Moment hierarchy for the spin-1/2 Heisenberg model on a three-coordinated tetragonal net, J = (1, 0.6)

Spins 1/2 sit on an infinite three-coordinated tetragonal net. Its 3D cell has eight sites (A1 to A8), and A5(0,−1,0) is A5 shifted by (0,−1,0) cells. Each cell's twelve bonds form two symmetry classes:
class 1, J₁ = 1: A1–A8, A2–A3, A4–A5, A6–A7 (making dimers)
class 2, J₂ = 0.6: A1–A2, A1–A6, A2–A4, A3–A5(0,−1,0), A3–A8(−1,0,0), A4–A6(0,0,−1), A5–A7(−1,0,0), A7–A8(0,1,1) (making chains)
H = Σ J Sᵢ·Sⱼ counts each bond once, with ħ = 1. Bound the ground-state energy per site, e.

Bounds and proved ranges are rounded outwards (lower ends down, upper ends up), and a tiny safety margin can shift even round values. Gaps and percentages come from the printed numbers.

Let c₁, c₂ be the means of ⟨S·S⟩ over each class. Then e = 0.5 c₁ + 0.6 c₂. Squares give a first bound. Their four-spin terms cancel by S×S = iS, and an unbonded pair is given its extreme S·S.
Let S be A1's spin, and L₁ the spin of A8 and L₂ the sum over A2, A6. For U = −1.8 S − 0.5 L₁ − 0.3 L₂ + iS×(L₁ + 0.5 L₂) and V = 0.9 + S·(L₁ + 0.5 L₂),
  0 ≤ U†·U + V² = 3.24 + 5.2 S·L₁ + 3.23 S·L₂ + L₁² + 1.05 L₁·L₂ + 0.2775 L₂².
On average S·L₁ = c₁, S·L₂ = 2c₂, L₁² = 0.75, L₁·L₂ ≤ 0.5 and L₂² ≤ 2, so 5.2 c₁ + 6.46 c₂ ≥ −5.07.
Multiplying by 0.09288 gives e ≥ −0.47091 + R, with the remainder R = 0.01703 c₁ − 0.000005 c₂ (rounded away from zero). Since c₁ ≥ −3/4 and c₂ ≤ 1/4, R ≥ −0.01278. So e ≥ −0.4837.

Any state bounds e from above. These repeat a unit along the given cell vectors, perhaps with commuting or disjoint gates on top, so that interval arithmetic can evaluate them on the infinite lattice.
optimized unit | repeated by | e ≤
eight unentangled spins | (1,0,0) (0,1,0) (0,0,1) | −0.275 + 10⁻⁶
eight spins with 12 commuting gates exp(−iθSᶻSᶻ), one a bond, in local axes | (1,0,0) (0,1,0) (0,0,1) | −0.3991
one 16-site cluster | (1,1,0) (1,−1,−1) (0,0,1) | −0.4012
one 16-site cluster joined by four 4-site gates | (1,1,0) (1,−1,−1) (0,0,1) | −0.4159

The matrix ⟨P†Q⟩ over any list of operators is positive semidefinite in every state. A ground state averaged over symmetries keeps its energy, so entries can be equated under translations and 16 point operations, and many vanish or coincide by spin symmetries and time reversal. Optimizing over the remaining entries, or moments, is a semidefinite program, whose dual certificate is verified in interval arithmetic. The list is centred on A1, with 1 included, and reach is the sum of an operator's sites' distances from the centre, in bonds. For example, with A1, A8, A2 as sites 0 to 2, the matrix's real part, summed over components, includes
P \ Q | S₀ | S₁ | S₂ | iS₀×S₁ | iS₀×S₂
S₀ | 3/4 | c₁ | c₂ | −c₁ | −c₂
S₁ | c₁ | 3/4 | ⟨S₁·S₂⟩ | c₁ | 0
S₂ | c₂ | ⟨S₁·S₂⟩ | 3/4 | 0 | c₂
iS₀×S₁ | −c₁ | c₁ | 0 | 3/8 − (1/2)c₁ | (1/2)⟨S₁·S₂⟩
iS₀×S₂ | −c₂ | 0 | c₂ | (1/2)⟨S₁·S₂⟩ | 3/8 − (1/2)c₂

rung | operators added (how many) | moments | e ≥ | relative gap to −0.4159 | uncertified c₁, c₂ | seconds
1 | Sᵢ to reach 1 (4) | 4 | −0.8251 | 98% | −0.750, −0.750 | <0.1
2 | Sᵢ to reach 5 (79) | 173 | −0.8251 | 98% | −0.750, −0.750 | <0.1
3 | Sᵢ·Sⱼ on bonds to reach 7 (45) | 302 | −0.5774 | 39% | −0.543, −0.509 | 0.1
4 | Sᵢ×Sⱼ on bonds to reach 7 (45) | 560 | −0.4434 | 6.6% | −0.535, −0.293 | 0.3
5 | rank-2 SᵢSⱼ on bonds to reach 7 (45) | 560 | −0.4434 | 6.6% | −0.535, −0.293 | 0.3
6 | products of spins two steps apart to reach 2 (27) | 871 | −0.4391 | 5.6% | −0.533, −0.287 | 0.7
7 | three-spin products to reach 3 (36) | 1316 | −0.4340 | 4.4% | −0.551, −0.264 | 2
8 | Sᵢ to reach 6 (129); Sᵢ·Sⱼ on bonds to reach 9 (87); Sᵢ×Sⱼ on bonds to reach 9 (87); rank-2 SᵢSⱼ on bonds to reach 9 (87); products of spins two steps apart to reach 6 (168); three-spin products to reach 5 (48) | 4246 | −0.4309 | 3.6% | −0.555, −0.256 | 37
Rank 2 is the symmetric traceless part of the tensor product, and pairs two steps apart get all three products. Three-spin products live on connected triples, as Sᵢ(Sⱼ·Sₖ) and Sᵢ·(Sⱼ×Sₖ). The levels of a two-arm star require 2c₂ ≥ −1, but rungs 1, 2 and 3 have −1.500, −1.500 and −1.018. Rung 4 has −0.586.

Starting from rung 7's −0.4340, each group of operators is either dropped or extended by one shell, and the extensions' gains were used to choose rung 8:
operators | e ≥ if dropped | next reach (how many) | moments | e ≥ if extended
Sᵢ | −0.4391 | 6 (129) | 1721 | −0.4338
Sᵢ·Sⱼ on bonds | −0.4341 | 9 (87) | 1539 | −0.4337
Sᵢ×Sⱼ on bonds | −0.4407 | 9 (87) | 1761 | −0.4332
rank-2 SᵢSⱼ on bonds | −0.4340 | 9 (87) | 1984 | −0.4340
products of spins two steps apart | −0.4353 | 4 (72) | 1770 | −0.4328
three-spin products | −0.4391 | 5 (48) | 1507 | −0.4338
Dropping Sᵢ×Sⱼ on bonds costs most, 0.0067 or 37% of that rung's gap. Of the extensions that were run, that of products of spins two steps apart gains most, 0.0012 or 6.6% of that rung's gap. Adding Sᵢ·Sⱼ on bonds gained 0.2477 at first, but only 0.0001 of that is lost by dropping them now.

Rung 8 raises the −0.4837 worked out above to −0.4309, with a separate certificate that isn't printed. So −0.4309 ≤ e ≤ −0.4159, which is 0.1409 to 0.1559 below the unentangled state's −0.275. Quantum Monte Carlo on 768 sites at temperature 1/40 gives an uncertified −0.4191 ± 0.0001, 79% of the way from the lower bound to the upper. Minimizing and maximizing a mean under rung 7 and e ≤ −0.4159 bounds it too.
symmetry-averaged mean | rung 8, uncertified | best trial state | proved range
c₁ | −0.555 | −0.589 | −0.699 to −0.379
c₂ | −0.256 | −0.202 | −0.377 to −0.110
S·S on A1–A3 (2 steps) | 0.160 | not run | 0.080 to 0.217
S·S on A1–A4 (2 steps) | 0.125 | not run | −0.023 to 0.213
S·S on A1–A5(1,0,0) (3 steps) | −0.126 | not run | −0.271 to 0.039
S·S on A1–A2(1,0,0) (3 steps) | −0.147 | not run | −0.263 to −0.007
S·S on A1–A4(1,0,0) (4 steps) | 0.117 | not run | not run

At other values of J₂, rung 7 and a state with commuting gates, its repeating unit and angles chosen afresh for each row, give these bounds, beside the rung's uncertified means:
J₂ | e ≥ | e ≤ | relative gap | c₁ | c₂ | S·S on A1–A3
0 | −0.3751 | −0.3749 | 0.053% | −0.75 | 0.00 | 0.00
0.2 | −0.3790 | −0.3749 | 1.1% | −0.74 | −0.04 | 0.04
0.4 | −0.3939 | −0.3749 | 5.1% | −0.69 | −0.12 | 0.10
0.8 | −0.4949 | −0.4533 | 9.2% | −0.45 | −0.34 | 0.18
1 | −0.5667 | −0.5191 | 9.2% | −0.38 | −0.38 | 0.18
1.4 | −0.7266 | −0.6649 | 9.3% | −0.29 | −0.42 | 0.17